A wire network of six cells at flux 1/6 per square

1 1 2 ·
3 4 4 ·
4 4 5 6
4 4 5 5

Equal digits mark the unit squares of one cell, and thin wires follow the cells' outlines. With f = 1/6 flux quanta per square, bound the lowest eigenvalue λ of (−i d/ds − a)², where a is the vector potential along a wire and junctions are Kirchhoff. In a superconductor, λ sets the Little–Parks shift of Tc.

Bounds are rounded outwards (lower ones down, upper ones up). Percentages come from the printed bounds.

From the picture's lower left corner, the junctions are at A(2, 4), B(0, 3), C(1, 3), D(2, 3), E(3, 3), F(0, 2), G(3, 2), H(4, 1), I(2, 0). A ring of length P whose flux is δ from an integer costs at least (2πδ/P)². Share out each wire's kinetic energy among rings:

cells enclosed | wires | P | flux | level | share | share×level ≥
6 | GH GH′ | 4 | 1/6 | π²/144 | 1/2 | 0.0342
1, 2 | AB AE BC CD DE | 8 | 1/2 | π²/64 | 1/4 | 0.0385
1, 3 | AB AD BF CD CF | 8 | 1/2 | π²/64 | 1/4 | 0.0385
4, 5 | CD CF DE EG FI GH′ HI | 14 | 3/2 | π²/196 | 1/2 | 0.0251
5, 6 | GH GI HI | 8 | 2/3 | π²/144 | 1/2 | 0.0342
1, 2, 4 | AB AE BC CF EG FI GI | 16 | 3/2 | π²/256 | 1/4 | 0.0096
1, 3, 4 | AB AD BF DE EG FI GI | 14 | 3/2 | π²/196 | 1/4 | 0.0125

No wire's shares may exceed 1 in all, and each wire collects share×level from every ring through it. The phase θ is for later.

wire | cells beside it | ℓ | θ = 2πf∫x dy | share used | cost per probability
AB | 1 | 3 | 0 | 1 | 0.0385 + 0.0385 + 0.0096 + 0.0125 = 0.0991
AD | 1, 2 | 1 | −2π/3 | 1/2 | 0.0385 + 0.0125 = 0.0510
AE | 2 | 2 | −π | 1/2 | 0.0385 + 0.0096 = 0.0481
BC | 1, 3 | 1 | 0 | 1/2 | 0.0385 + 0.0096 = 0.0481
BF | 3 | 1 | 0 | 1/2 | 0.0385 + 0.0125 = 0.0510
CD | 1, 4 | 1 | 0 | 1 | 0.0385 + 0.0385 + 0.0251 = 0.1021
CF | 3, 4 | 2 | −π/3 | 1 | 0.0385 + 0.0251 + 0.0096 = 0.0732
DE | 2, 4 | 1 | 0 | 1 | 0.0385 + 0.0251 + 0.0125 = 0.0761
EG | 4 | 1 | −π | 1 | 0.0251 + 0.0096 + 0.0125 = 0.0472
FI | 4 | 4 | 0 | 1 | 0.0251 + 0.0096 + 0.0125 = 0.0472
GH | 6 | 2 | −4π/3 | 1 | 0.0342 + 0.0342 = 0.0684
GH′ | 5, 6 | 2 | −π | 1 | 0.0342 + 0.0251 = 0.0593
GI | 4, 5 | 3 | −4π/3 | 1 | 0.0342 + 0.0096 + 0.0125 = 0.0563
HI | 5 | 3 | −4π/3 | 1 | 0.0251 + 0.0342 = 0.0593

The cheapest wire bounds the whole, so λ ≥ 0.0472, set by EG and FI. From above, London's trial state has constant modulus. If its phase winds (0, 0, 0, 1, 1, 0) times around the cells, its loop currents 2πj obey Kirchhoff's equations, with lengths as resistances and winding − flux as the source:

6j₁ − j₂ − j₃ − j₄ = −1/3
−j₁ + 4j₂ − j₄ = −1/6
−j₁ + 4j₃ − 2j₄ = −1/6
−j₁ − j₂ − 2j₃ + 12j₄ − 3j₅ = 1 − 1
−3j₄ + 8j₅ − 2j₆ = 1 − 1/2
−2j₅ + 4j₆ = −1/6

Thus j ≈ (−0.07858, −0.06353, −0.06575, −0.00887, 0.05572, −0.01381), and Σj×(right side) ≈ 0.07790. Times 4π², over the total length 27, this gives λ ≤ 0.1140. The windings (1, 0, 0, 1, 1, 0) give the next-lowest value, 0.1666.

Solving on each wire gives an exact count. The levels below k² number Σ⌊kℓ/π⌋ plus the negative pivots of the Hermitian matrix with diagonal Σ cot kℓ and off-diagonals −Σexp(iθ)/sin kℓ.

Here every kℓ is below π, so only the pivots count.

k | pivots, A to I | count
0.3167 | 5.13, 6.52, 5.88, 5.48, 4.26, 1.46, 3.96, 1.28, 0.0026 | 0
0.3168 | 5.13, 6.52, 5.88, 5.48, 4.26, 1.46, 3.96, 1.27, −0.00045 | 1

The count gives 0.100298 ≤ λ ≤ 0.100363. The rings reach 47% of that upper bound, and London's exceeds it by 14%.

The three methods at this and other fields:

flux f | rings' bound, best shares | λ | London's bound | windings
1/12 | 0.0237 | 0.0450 to 0.0451 | 0.0469 | (0, 0, 0, 1, 0, 0)
1/6 | 0.0474 | 0.100298 to 0.100363 | 0.114 | (0, 0, 0, 1, 1, 0)
1/4 | 0.0449 | 0.0897 to 0.0898 | 0.148 | (1, 0, 0, 2, 1, 0)
1/3 | 0.0269 | 0.103 to 0.104 | 0.147 | (1, 0, 0, 2, 1, 0)
5/12 | 0.0364 | 0.132 to 0.133 | 0.235 | (1, 0, 0, 3, 1, 0)
1/2 | 0.0582 | 0.129 to 0.130 | 0.288 | (1, 0, 1, 3, 1, 1)